Density-matrix bounds for HPOH⁺ as it twists about P–O, (6e, 6o)

The model geometry is planar Cs, with these bond lengths in Å: P–O 1.57; O–H1 0.98; P–H2 1.44. Angles: H1–O–P 118°, H2–P–O 95°. Dihedral: H1–O–P–H2 180°. From there the two halves turn rigidly about P–O, until the dihedral H1–O–P–H2 is θ = 0°, 30°, 60°, 90°, 120°, 150° and 180°. At each point H is the Coulomb Hamiltonian of 6 electrons in the 6 natural orbitals of a singlet CASSCF/def2-SVP solution, with 9 inner orbitals kept full. This finite model is defined by its integrals in double precision, and its lower bounds say nothing about the continuum.

Orbitals at 180° (main atomic weights):
1: σ(O–H1); O 2p 67%, H1 1s 25%
2: σ(P–O); O 2p 69%, P 3p 24%
3: π(P–O); O 2p 83%, P 3p 16%
4: π*(P–O); P 3p 55%, O 2p 13%, non-valence 32%
5: σ*(P–O); P 3p 44%, O 2p 13%, non-valence 27%
6: σ*(O–H1); H1 1s 57%, O 2p 21%, non-valence 14%

E(θ) is H's lowest singlet eigenvalue, in millihartree (mEh) from −416.279 hartree. The correlation energy will mean its depth below the restricted Hartree–Fock solution of H that is reached from Φ, the closed-shell determinant of these orbitals with most weight in that state. How do the lower bounds hold up along this path, and do MP2 or coupled cluster fall below them?

Energy bounds are rounded outwards (lower ones down, upper ones up), and MP2, CCSD and CCSD(T) energies towards E. The bounds' gaps, and the percentages that follow, come from the printed numbers.

⟨H⟩ is linear in the one- and two-electron density matrices (the moments), so its minimum under conditions that every state obeys is a lower bound, here certified in interval arithmetic. The minimizing moments are called the optimum. With annihilators a, occupations n = a†a and their total N, ⟨B†B⟩ ≥ 0 for any linear combination B of monomials aa (D), a†a† (Q) or a†a (G). For aaa (T1) or a†aa (T2), the three-electron terms cancel in ⟨B†B + BB†⟩ ≥ 0. The moments are spin-invariant, and obey the sum rules ⟨X(N − 6)⟩ = ⟨XS_z⟩ = 0 for X = 1 or a†a.

Full CI gives the trial state Ψ, which is numerically exact, so the gaps below are the lower bounds' own slack.
θ | natural occupations | weight of Φ | correlation energy | E ≤
0° | 1.98 1.98 1.96 0.04 0.02 0.02 | 0.96 | 102 | −97.457
30° | 1.98 1.98 1.96 0.03 0.02 0.02 | 0.96 | 101 | −91.306
60° | 1.98 1.98 1.97 0.03 0.02 0.02 | 0.96 | 96.7 | −75.833
90° | 1.98 1.98 1.97 0.03 0.02 0.02 | 0.97 | 91.0 | −63.891
120° | 1.98 1.98 1.97 0.03 0.02 0.02 | 0.96 | 96.8 | −76.697
150° | 1.98 1.98 1.97 0.03 0.02 0.02 | 0.96 | 101 | −94.449
180° | 1.98 1.98 1.96 0.04 0.03 0.02 | 0.96 | 102 | −101.849

Lower bounds, with each gap as a share of the correlation energy:
θ | DQ | DQG | DQG+T1 | DQG+T1+T2
0° | −580 (473%) | −100.94 (3.4%) | −99.155 (1.7%) | −97.793 (0.33%)
30° | −571 (475%) | −94.75 (3.4%) | −92.977 (1.7%) | −91.630 (0.32%)
60° | −543 (483%) | −79.06 (3.3%) | −77.407 (1.6%) | −76.120 (0.30%)
90° | −521 (502%) | −65.622 (1.9%) | −65.249 (1.5%) | −64.121 (0.25%)
120° | −547 (486%) | −79.87 (3.3%) | −78.277 (1.6%) | −76.988 (0.30%)
150° | −578 (479%) | −97.82 (3.3%) | −96.128 (1.7%) | −94.777 (0.32%)
180° | −588 (477%) | −105.26 (3.3%) | −103.554 (1.7%) | −102.188 (0.33%)
mean seconds | 0.06 | 0.1 | 0.2 | 1.7

Next is the DQG optimum, uncertified. An eigenvalue is the least value of a condition's mean square over B with coefficients of norm 1 (– if above −10⁻⁵).
θ | DQG gap | largest difference from Ψ's occupations | T1 eigenvalue | T2 eigenvalue | gap closed by T1
0° | 3.483 | 0.0029 | −0.0032 | −0.0041 | 51%
30° | 3.444 | 0.0028 | −0.0032 | −0.0043 | 51%
60° | 3.227 | 0.0023 | −0.0034 | −0.0046 | 51%
90° | 1.731 | 0.0015 | −0.0018 | −0.0026 | 22%
120° | 3.173 | 0.0022 | −0.0033 | −0.0045 | 50%
150° | 3.371 | 0.0027 | −0.0032 | −0.0042 | 50%
180° | 3.411 | 0.0029 | −0.0032 | −0.0041 | 50%

At 0°, where the DQG gap is largest in mEh, Ψ has the leading weights |222000⟩ 0.959, |220200⟩ 0.0097, |211110⟩ 0.0093 (digits are occupations of that point's natural orbitals, in order). The DQG optimum violates T1, for example on orbitals 1 [σ(O–H1)], 3 [π(P–O)], 4 [π*(P–O)] and 6 [σ*(O–H1)]. Take B₁ = a₆↑a₄↑a₁↓ and B₂ = a₄↓a₄↑a₃↑ (braces are anticommutators).
rounded mean of | Ψ | DQG
{B₁†, B₁} = n₁↓n₄↑n₆↑ + (1−n₁↓)(1−n₄↑)(1−n₆↑) = 1 − n₁↓ − n₄↑ − n₆↑ + n₁↓n₄↑ + n₁↓n₆↑ + n₄↑n₆↑ | 0.0036 | 0.0038
{B₂†, B₂} = n₃↑n₄↑n₄↓ + (1−n₃↑)(1−n₄↑)(1−n₄↓) | 0.0004 | −0.0002
{B₁†, B₂} = [n₄↑ + (1−n₄↑)]a†₁↓a†₆↑a₄↓a₃↑ = a†₁↓a†₆↑a₄↓a₃↑ | −0.0004 | −0.0019
The last column's −0.0002 for B₂ is already impossible, and the cross term makes it worse. For B = B₁ + 2B₂, ⟨B†B + BB†⟩ = 0.0038 − 4×0.0002 − 4×0.0019 = −0.0046, against 0.0036 in Ψ. Alone, this 2×2 block gives E ≥ −100.89, closing 1.4% of the gap.

That optimum also violates T2, for example on orbitals 1 [σ(O–H1)], 3 [π(P–O)], 4 [π*(P–O)] and 6 [σ*(O–H1)]. Take B₁ = a†₁↓a₃↑a₁↑ and B₂ = a†₄↓a₆↑a₁↑.
rounded mean of | Ψ | DQG
{B₁†, B₁} = n₁↑(1−n₁↓)n₃↑ + (1−n₁↑)n₁↓(1−n₃↑) = n₁↓ − n₁↑n₁↓ + n₁↑n₃↑ − n₁↓n₃↑ | 0.0035 | 0.0034
{B₂†, B₂} = n₁↑(1−n₄↓)n₆↑ + (1−n₁↑)n₄↓(1−n₆↑) | 0.0010 | 0.0003
{B₁†, B₂} = [n₁↑ + (1−n₁↑)]a†₃↑a†₄↓a₆↑a₁↓ = a†₃↑a†₄↓a₆↑a₁↓ | −0.0004 | −0.0019
In the last column the cross term's size exceeds the Cauchy–Schwarz limit √(0.0034×0.0003) = 0.0010. For B = B₁ + 2B₂, ⟨B†B + BB†⟩ = 0.0034 + 4×0.0003 − 4×0.0019 = −0.0030, against 0.0059 in Ψ. Alone, this 2×2 block gives E ≥ −100.92, closing 0.6% of the gap.

At 90°, Ψ has the leading weights |222000⟩ 0.967, |211110⟩ 0.0069, |220200⟩ 0.0067. The DQG optimum violates T1, for example on orbitals 2 [σ(P–O, O–H1)], 3 [on O], 4 [partly outer O p] and 5 [σ*(P–O, O–H1)]. Take B₁ = a₅↑a₄↑a₂↓ and B₂ = a₄↓a₄↑a₃↑.
rounded mean of | Ψ | DQG
{B₁†, B₁} = n₂↓n₄↑n₅↑ + (1−n₂↓)(1−n₄↑)(1−n₅↑) = 1 − n₂↓ − n₄↑ − n₅↑ + n₂↓n₄↑ + n₂↓n₅↑ + n₄↑n₅↑ | 0.0046 | 0.0045
{B₂†, B₂} = n₃↑n₄↑n₄↓ + (1−n₃↑)(1−n₄↑)(1−n₄↓) | 0.0005 | −0.0003
{B₁†, B₂} = [n₄↑ + (1−n₄↑)]a†₂↓a†₅↑a₄↓a₃↑ = a†₂↓a†₅↑a₄↓a₃↑ | 0.0008 | 0.0018
The last column's −0.0003 for B₂ is already impossible, and the cross term makes it worse. For B = B₁ − 2B₂, ⟨B†B + BB†⟩ = 0.0045 − 4×0.0003 − 4×0.0018 = −0.0039, against 0.0034 in Ψ. Alone, this 2×2 block, the better of two tried, gives E ≥ −65.585, closing 2.1% of the gap.

At 180°, Ψ has the leading weights |222000⟩ 0.959, |211110⟩ 0.0095, |220200⟩ 0.0094. The DQG optimum violates T1, for example on orbitals 1 [σ(O–H1)], 3 [π(P–O)], 4 [π*(P–O)] and 6 [σ*(O–H1)]. Take B₁ = a₆↑a₄↑a₁↓ and B₂ = a₄↓a₄↑a₃↑.
rounded mean of | Ψ | DQG
{B₁†, B₁} = n₁↓n₄↑n₆↑ + (1−n₁↓)(1−n₄↑)(1−n₆↑) = 1 − n₁↓ − n₄↑ − n₆↑ + n₁↓n₄↑ + n₁↓n₆↑ + n₄↑n₆↑ | 0.0037 | 0.0038
{B₂†, B₂} = n₃↑n₄↑n₄↓ + (1−n₃↑)(1−n₄↑)(1−n₄↓) | 0.0004 | −0.0001
{B₁†, B₂} = [n₄↑ + (1−n₄↑)]a†₁↓a†₆↑a₄↓a₃↑ = a†₁↓a†₆↑a₄↓a₃↑ | −0.0004 | −0.0019
The last column's −0.0001 for B₂ is already impossible, and the cross term makes it worse. For B = B₁ + 2B₂, ⟨B†B + BB†⟩ = 0.0038 − 4×0.0001 − 4×0.0019 = −0.0042, against 0.0037 in Ψ. Alone, this 2×2 block gives E ≥ −105.22, closing 1.2% of the gap.

That optimum also violates T2, for example on orbitals 1 [σ(O–H1)], 3 [π(P–O)], 4 [π*(P–O)] and 6 [σ*(O–H1)]. Take B₁ = a†₁↓a₃↑a₁↑ and B₂ = a†₄↓a₆↑a₁↑.
rounded mean of | Ψ | DQG
{B₁†, B₁} = n₁↑(1−n₁↓)n₃↑ + (1−n₁↑)n₁↓(1−n₃↑) = n₁↓ − n₁↑n₁↓ + n₁↑n₃↑ − n₁↓n₃↑ | 0.0034 | 0.0033
{B₂†, B₂} = n₁↑(1−n₄↓)n₆↑ + (1−n₁↑)n₄↓(1−n₆↑) | 0.0006 | 0.0000
{B₁†, B₂} = [n₁↑ + (1−n₁↑)]a†₃↑a†₄↓a₆↑a₁↓ = a†₃↑a†₄↓a₆↑a₁↓ | −0.0004 | −0.0019
In the last column B₂ has a mean square of about zero, which by Cauchy–Schwarz leaves no room for such a cross term. For B = B₁ + 2B₂, ⟨B†B + BB†⟩ = 0.0033 + 4×0.0000 − 4×0.0019 = −0.0043, against 0.0042 in Ψ. Alone, this 2×2 block gives E ≥ −105.23, closing 0.9% of the gap.

MP2, CCSD (iterated from the CISD amplitudes) and CCSD(T) are floating-point values for the same H, on the restricted Hartree–Fock solution that Φ relaxes to.
θ | HOMO–LUMO gap (hartree) | MP2 | CCSD | CCSD(T)
0° | 1.02 | −92.1 | −96.75 | −96.89
30° | 1.04 | −86.1 | −90.61 | −90.76
60° | 1.11 | −70.9 | −75.20 | −75.35
90° | 1.15 | −61.98 | −63.34 | −63.46
120° | 1.13 | −72.0 | −76.05 | −76.21
150° | 1.05 | −89.5 | −93.74 | −93.89
180° | 1.03 | −96.9 | −101.13 | −101.27
All the values shown lie above the upper bounds, and so above E.

One point's lower bound and another's upper bound enclose E(90°) − E(180°), which the trial energies put at 37.958.
conditions | at least | at most | width over that
DQG | −65.622 − (−101.849) = 36.227 | −63.891 − (−105.26) = 41.369 | 14%
DQG+T1 | −65.249 − (−101.849) = 36.6 | −63.891 − (−103.554) = 39.663 | 8.1%
DQG+T1+T2 | −64.121 − (−101.849) = 37.728 | −63.891 − (−102.188) = 38.297 | 1.5%
DQG proves that 180° is the lowest of these points in this orbital space, whereas DQ cannot rule out 0°, 30°, 60°, 90°, 120° or 150°.